Bosons with three-body repulsion on the square brush at filling 1/2

Each site of the infinite square brush (a square lattice of A sites, each with one B site hanging from it) holds any number of bosons, n = b†b. An A site (1/2 of all) has 4 square bonds and 1 pendant bond, and a B site has 1 pendant bond.
H = −Σ_square K_ij − 2 Σ_pendant K_ij + Σ u_i, with K_ij = b_i†b_j + h.c. and u = 4n(n − 1)(n − 2).
Bound e, the lowest energy per site at mean density ⟨n⟩ = 1/2.

Bounds and percentage ranges are rounded outwards (lower ends down, upper ends up), and the tail's coefficients down. Gaps and other percentages come from the printed numbers.

Anderson's bound writes H as a sum of overlapping cluster Hamiltonians h, each at least its lowest level. A chemical potential handles the density: replacing u by v = u + 3.46n shifts e by 1.73. Each h conserves N = Σ n, so small N can be diagonalized (levels at or near the minimum are rounded down, to certified floors). For the tail of large N, h is bounded by a sum of one-site floors, since ±K_ij ≤ n_i + n_j.
A square bond has h = −K₁₂ + (1/6)(v₁ + v₂). On |1, 1⟩, |2, 0⟩ (symmetrized) it is [173/150, −2; −2, 173/150]. For N = 0…4 the lowest levels are 0, −0.423, −0.8467, −0.734, 0.25. For whole n the floor is (2/3)n³ − 2n² + 0.91n ≥ 3n − 6.8467 on each end, so h ≥ 3N − 13.6934, which is at least 1.3066 from N = 5 on.
A pendant bond, from A to B, has h = −2K₁₂ + (1/3)v₁ + v₂. On |0, 2⟩, |1, 1⟩, |2, 0⟩ it is [6.92, −2√2, 0; −2√2, 346/75, −2√2; 0, −2√2, 173/75]. For N = 0…3 the lowest levels are 0, −0.002, −0.0042, 1.809. For whole n the floor is (4/3)n³ − 4n² + 1.82n ≥ 2n − 427/75 on A and 4n³ − 12n² + 9.46n ≥ 2n − 1.08 on B, so h ≥ 2N − 508/75, which is at least 1.2266 from N = 4 on.
So e ≥ −1.73 − 0.8467 + 1/2 × (−0.0042) ≥ −2.579.

For the star of bonds around an A site, let h be 0.6u + 2.37n at the centre, plus the mean of 0.4u + 1.3n − 2K over its 4 square neighbours, plus u + 3.67n − 2K for its pendant neighbour. For N = 0…7 the lowest levels are 0, −0.284, −0.568, −0.763, −0.8613, −0.8608, −0.752, −0.513, and none is below −0.096 from there to N = 12. For whole n the floor is 2.4n³ − 7.2n² + 3.17n ≥ 2n − 7.26 on the centre, 0.4n³ − 1.2n² + 0.625n ≥ 2n − 4.35 on each of 4 tips and 4n³ − 12n² + 9.67n ≥ 2n − 0.66 on one tip, so h ≥ 2N − 25.32, which is at least 0.68 from N = 13 on. The stars add up to H with u replaced by u + 3.67n, so e ≥ −1.835 + 1/2 × (−0.8613) ≥ −2.266.

Trial states bound e from above. The best Gutzwiller product of one-site states that was found has probabilities P(0), P(1), … ≈ 0.400, 0.430, 0.164, 0.006, <0.001, … with |⟨b⟩| = 0.85 on A, and 0.796, 0.185, 0.019, <0.001, … with |⟨b⟩| = 0.47 on B. From its unrounded amplitudes, on-site energy 0.0788 and hopping −2.2295 give e ≤ −2.150. Products of clusters of 2 sites, holding all the pendant bonds, give −2.165. Those of 4 sites, holding 1/4 of the square bonds and all the pendant bonds, give −2.170.

In the table, a cluster's bonds first have equal weights within a class, each with its share of its ends. Then each u, n and bond gets its own weight. The chemical potential is optimized for every entry. Sectors up to the listed N (lower for a row's smaller clusters) are certified one by one, on symmetric states, which hold the lowest level by Perron–Frobenius. Gaps from the reweighted bounds to −2.170 are relative to T = 2.24, the size of the hopping energy in the cluster product.
clusters | sites | N ≤ | states in the largest sector | e ≥ (equal) | e ≥ (reweighted) | gap | seconds
bonds | 2, 2 | 24 | 25 | −2.578 | −2.415 | 11% | 0.2
4-rings + pendant bonds | 4, 2 | 10 | 47 | −2.395 | −2.310 | 6.3% | 0.1
stars | 6 | 15 | 1333 | −2.269 | −2.266 | 4.3% | 0.9
two 4-rings on one bond + pendant bonds | 6, 2 | 15 | 3936 | −2.350 | −2.276 | 4.7% | 1

Once averaged over the lattice's symmetries, a state has the same ⟨n⟩, ⟨u⟩ and ⟨K⟩ throughout each class, and reweighting exploits that. The optimum of the equally weighted stars has these uncertified averages:
part | averages | its best share of the class's u or K
α: 1 A site of degree 5 | ⟨n⟩ = 0.76, ⟨u⟩ = 0.08 | 0.60
β: 4 A sites of degree 1 | ⟨n⟩ = 0.88, ⟨u⟩ = 0.15 | 0.40
γ: 1 B site of degree 1 | ⟨n⟩ = 0.20, ⟨u⟩ = 0.001 | 1.00
4 square bonds α–β | ⟨K⟩ = 1.55 | 1.00
1 pendant bond α–γ | ⟨K⟩ = 0.77 | 1.00
After reweighting, ⟨u⟩ = 0.09 on A sites, ⟨u⟩ = 0.001 on B sites, ⟨K⟩ = 1.50 on square bonds and ⟨K⟩ = 0.81 on pendant bonds. Leaving the weights of n or of u unoptimized gives −2.268 or −2.267. With all weights free, also making equivalent sites agree on every P(n) up to n = 4 adds nothing visible. At the reweighted optimum (−2.266) the 6-site cluster has N = 4 and 5 with weights 0.84 and 0.16. Thus −2.266 ≤ e ≤ −2.170, and the Gutzwiller bound is too high by 0.89% to 5.2% of T.

With the hopping scaled by s, using reweighted stars:
s | e ≥ | Gutzwiller e ≤ | its largest |⟨b⟩|
1/4 | −0.556 | −0.518 | 0.81
1/2 | −1.120 | −1.051 | 0.82
3/4 | −1.691 | −1.596 | 0.84
5/4 | −2.845 | −2.711 | 0.85
3/2 | −3.428 | −3.276 | 0.86
2 | −4.600 | −4.420 | 0.87
As e is concave in s, the true hopping energy at s = 1 is at least (−4.6 + 2.17)/1 = −2.43 and at most (−2.17 + 0.556)/0.75 = −2.152.